The Hartree–Fock weight in GaH₃, from energy moments

GaH₃ is trigonal planar, in the yz plane with one bond along z. It has Ga–H = 1.57 Å. Ĥ is the Coulomb Hamiltonian of 6 electrons (28 more are frozen) in 11 orbitals: 5a₁′² 4e′⁴ of Hartree–Fock (RHF) in cc-pVDZ, and the span of their 8 most occupied MP2 natural virtuals. Its rounded integrals define a finite-basis problem, not the continuum one. Energies are in mEh, with totals counted from E(RHF) = −1924.928 Eh. The Fock levels are 5a₁′ −599 (57% on Ga), 4e′ −427 (60% on H), 3a₂″ 248 (100% on Ga), 6a₁′ 393 (58% on H), 5e′ 466 (61% on Ga), 6e′ 589 and 2e″ 697. Percentages are uncertified weights of orbitals on sets of like atoms and, below, of vectors in excitations i → a of the RHF determinant (only the largest are listed).

ψ is the lowest of 2361 ¹A₁ states (in C₂v), with energy E₀. Bound w = |⟨Φ|ψ⟩|², for the RHF determinant Φ, from its Lanczos coefficients a_k (diagonal) and b_k, which encode its energy moments, and a sharp floor under the second level. Bounds are rounded outwards. Widths are taken from the printed bounds; other table entries, intermediate steps and diagnostics use unrounded values.

As exceptions, (V/D)², the share of the variance and the share of the slack come from the printed numbers.

The second ¹A₁ level (71% 4e′ → 6a₁′), rounded down, is β = 489. A verified Cholesky factorization of Ĥ − β plus a rank-one term proves that only ψ lies below it (this step needs the whole matrix, and is not timed below). So w is Φ's whole weight below 489. These are the heaviest excitations in ψ, each with the norm V and mean energy D of its part of ĤΦ, and the first-order weight (V/D)² (all uncertified):
excitation | coupling V | energy D | (V/D)² | weight in ψ
5a₁′ 4e′ → 6a₁′ 5e′ | 104 | 1472 | 0.0050 | 0.0070
4e′² → 5e′² | 107 | 1323 | 0.0065 | 0.0066
4e′² → 6a₁′² | 90 | 1197 | 0.0057 | 0.0065
4e′² → 6a₁′ 5e′ | 87 | 1250 | 0.0048 | 0.0056
5a₁′ 4e′ → 3a₂″ 2e″ | 99 | 1555 | 0.0041 | 0.0047

Their V² make up 55% of the variance, b₁² = 294.75². With a₁ = 0, Cantelli's inequality gives w ≥ 489²/(489² + 294.75²) ≈ 0.733. Next, a₂ = 1419.59, so the Ritz values are 709.795 ∓ √(709.795² + 294.75²) = −58.77 and 1478.36. As E₀ is below the first, averaging (Ĥ − 1478.36)² in Φ gives w ≤ (294.75² + 1478.36²)/1537.13² ≈ 0.962 (Gauss). For the other side, the pivots of the Lanczos matrix minus β start from d₁ = −489, with d₂ = 1419.59 − 489 + 294.75²/489 = 1108.3. Closing the chain with a* = β + b₂²/d₂ = 489 + 458.03²/1108.3 = 678.3 makes β an eigenvalue, with the levels −71.7, 489 and 1680.6 (Gauss–Radau) and the lowest eigenvector (1, −0.2433, 0.1486). No spectrum with these moments has less weight below β (Chebyshev–Markov–Stieltjes), so w ≥ 1/(1 + 0.2433² + 0.1486²) ≈ 0.924.

Repeating this for 7 steps (40 ms to find a_k and b_k), the lowest levels also enclose E₀ (Lehmann, Ritz). The last column uses the uncertified w = 0.95328:
k | a_k | b_k | d_k | a* | E₀ ≥ | E₀ ≤ | w ≥ | w ≤ | width/(1 − w)
1 | 0 | 295 | −489 | 311 | −177.7 | 0 | 0.733 | 1 | 5.7
2 | 1420 | 458 | 1108 | 678 | −71.8 | −58.7 | 0.924 | 0.962 | 0.81
3 | 2234 | 858 | 1555 | 962 | −64.3 | −62.4 | 0.9484 | 0.9554 | 0.15
4 | 2427 | 964 | 1464 | 1123 | −63.39 | −63.05 | 0.9521 | 0.9538 | 0.036
5 | 3105 | 1250 | 1982 | 1277 | −63.215 | −63.145 | 0.95306 | 0.95346 | 0.0086
6 | 2743 | 1302 | 1466 | 1645 | −63.189 | −63.169 | 0.95322 | 0.95335 | 0.0028
7 | 2898 | 1293 | 1253 | 1823 | −63.1829 | −63.1774 | 0.953258 | 0.953300 | 0.00090

At k = 3, 70% of the slack is in the lower bound, whose spectrum puts 0.014 at 489. The true second level has no weight, and the heaviest excited levels have 0.0045 at 991 (39% 4e′² → 6a₁′²), 0.0066 at 1061 (23% 4e′² → 5e′ 6e′) and 0.0055 at 1079 (21% 4e′² → 6a₁′ 6e′), uncertified. Lowering β to 213 or 47 would leave w ≥ 0.934 or 0.858. Knowing E₀ = −63.18 would give Eckart's w ≥ 489/552.18 ≈ 0.885, and Gordon's w ≤ 1/(1 + (63.18/294.75)²) ≈ 0.957, and then [0.9487, 0.9538] at k = 2, [0.95261, 0.95337] at k = 3 and [0.95317, 0.95331] at k = 4.

Varying Ga–H, with new orbitals each time:
Ga–H | b₁ | a₂ | b₂ | β | w ≥ (Cantelli) | w at k = 2 | w later | heaviest excitation
1.40 Å | 303 | 1579 | 447 | 600 | 0.796 | [0.943, 0.967] | [0.9589, 0.9627] at k = 3 | 0.54% 4e′² → 5e′²
1.57 Å | 295 | 1420 | 458 | 489 | 0.733 | [0.924, 0.962] | [0.9521, 0.9538] at k = 4 | 0.70% 5a₁′ 4e′ → 6a₁′ 5e′
1.80 Å | 288 | 1204 | 481 | 332 | 0.571 | [0.866, 0.952] | [0.9318, 0.9335] at k = 5 | 1.4% 4e′² → 6a₁′²

So w falls at each step from 1.40 Å to 1.80 Å.